A Delsarte–Yudin test of an eigenspace embedding of the Brouwer–Haemers graph as a ground state of exp(−2r)/r on S¹⁹

N = 81 classical particles lie on the unit sphere in ℝ²⁰, and r is the chord between two. The energy E sums exp(−2r)/r over all 3240 pairs, and E₀ is its minimum. The candidate is the vertices of the Brouwer–Haemers graph, which is distance-regular with intersection array {20, 18; 1, 6}, projected on the eigenspace −7 of its adjacency matrix and normalized.

Bounds are rounded outwards (lower ones down, upper ones up). Unlike other decimals, differences from a bound (also as percentages) use its printed value.

A vertex has 20, 60 others at graph distances 1, 2. The eigenvalue equation for the inner products t_i at distance i reads 20t₁ = −7, 1 + t₁ + 18t₂ = −7t₁, so they are −7/20, 1/10. Their squares sum to 81/20 over all vertices, which confirms the dimension 81/(81/20) = 20.

Write exp(−2r)/r as f(t), with t = x·y = 1 − r²/2. The zonal polynomials of S¹⁹ are P₁ = t, P₂ = (20t² − 1)/19, P₃ = (22t³ − 3t)/19, P₄ = (176t⁴ − 44t² + 1)/133, … Decimals are calculated from unrounded values, and then rounded.
t | partners n | f | P₂ | P₃ | P₄
−7/20 | 20 | 0.02275521 | 29/380 | 427/76000 | −0.013150
1/10 | 60 | 0.05093653 | −4/95 | −139/9500 | 19/4375
So E/N = ½ Σ n f = 1.755648. The candidate's structure factors S_k = 1 + Σ n P_k are S₁ = 0, S₂ = 0, S₃ = 891/3800, S₄ = 9477/9500, so it's a 2-design. Any configuration's S_k are sums of squares, and for h = Σ c_k P_k,
2E/N = 81c₀ − h(1) + Σ n (f − h) + Σ_(k≥1) c_k S_k.
A bound needs h ≤ f and c₁, c₂, … ≥ 0.

Interpolating f at its own −7/20, −7/20, 1/10, 1/10 gives Newton coefficients 0.02275521, 0.03612461, 0.05889011, 0.07458794, and h = 0.0468813 + 0.09143464 P₁ + 0.09846073 P₂ + 0.06441686 P₃. It proves E₀/N ≥ 1.74809, and misses the candidate by (c₃S₃)/2 ≈ 0.0076.

In an ideal 3-design, the 80 partners would have Σt = −1, Σt² = 61/20, Σt³ = −1. Gauss quadrature puts them at the roots of 1200t² + 380t − 41, that is at −0.4017, 0.0851, with weights 16.03, 63.97. Let h touch f nearby. The divided differences of f at −2/5, −2/5, 1/10, 1/10 are
order 0: 0.02103748, 0.02103748, 0.05093653, 0.05093653
order 1: 0.03265798, 0.05979811, 0.1042298
order 2: 0.05428026, 0.08886332
order 3: 0.06916613
Newton's products expand as
t + 2/5 = 2/5 + P₁
(t + 2/5)² = 21/100 + (4/5) P₁ + (19/20) P₂
(t + 2/5)²(t − 1/10) = 19/1000 + (119/550) P₁ + (133/200) P₂ + (19/22) P₃
So h = 0.04681368 + 0.09104722 P₁ + 0.09756172 P₂ + 0.05973438 P₃. The slack f − h = (t + 2/5)²(t − 1/10)² f⁽⁴⁾(ξ)/24 is nonnegative, like every derivative of f. Hence E₀/N ≥ (81c₀ − h(1))/2 ≈ (81 × 0.04681368 − 0.295157)/2, and
1.74837 ≤ E₀/N ≤ 1.75565.

These bounds differ by 0.00728, which is 4.6% of the 0.160 saved over random positions. Of the slack, 3.7% comes from t = −7/20 and 96.3% from S₃. The candidate is not a ground state: numerical descent reaches a verified E/N ≤ 1.75382, which is below the candidate's E/N by 0.00183, or 25% of the gap. So 1.74837 ≤ E₀/N ≤ 1.75382.

Lower degrees give 1.63 (degree 1, contacts at −0.013) and 1.705 (degree 2, contacts at −1, 0.026).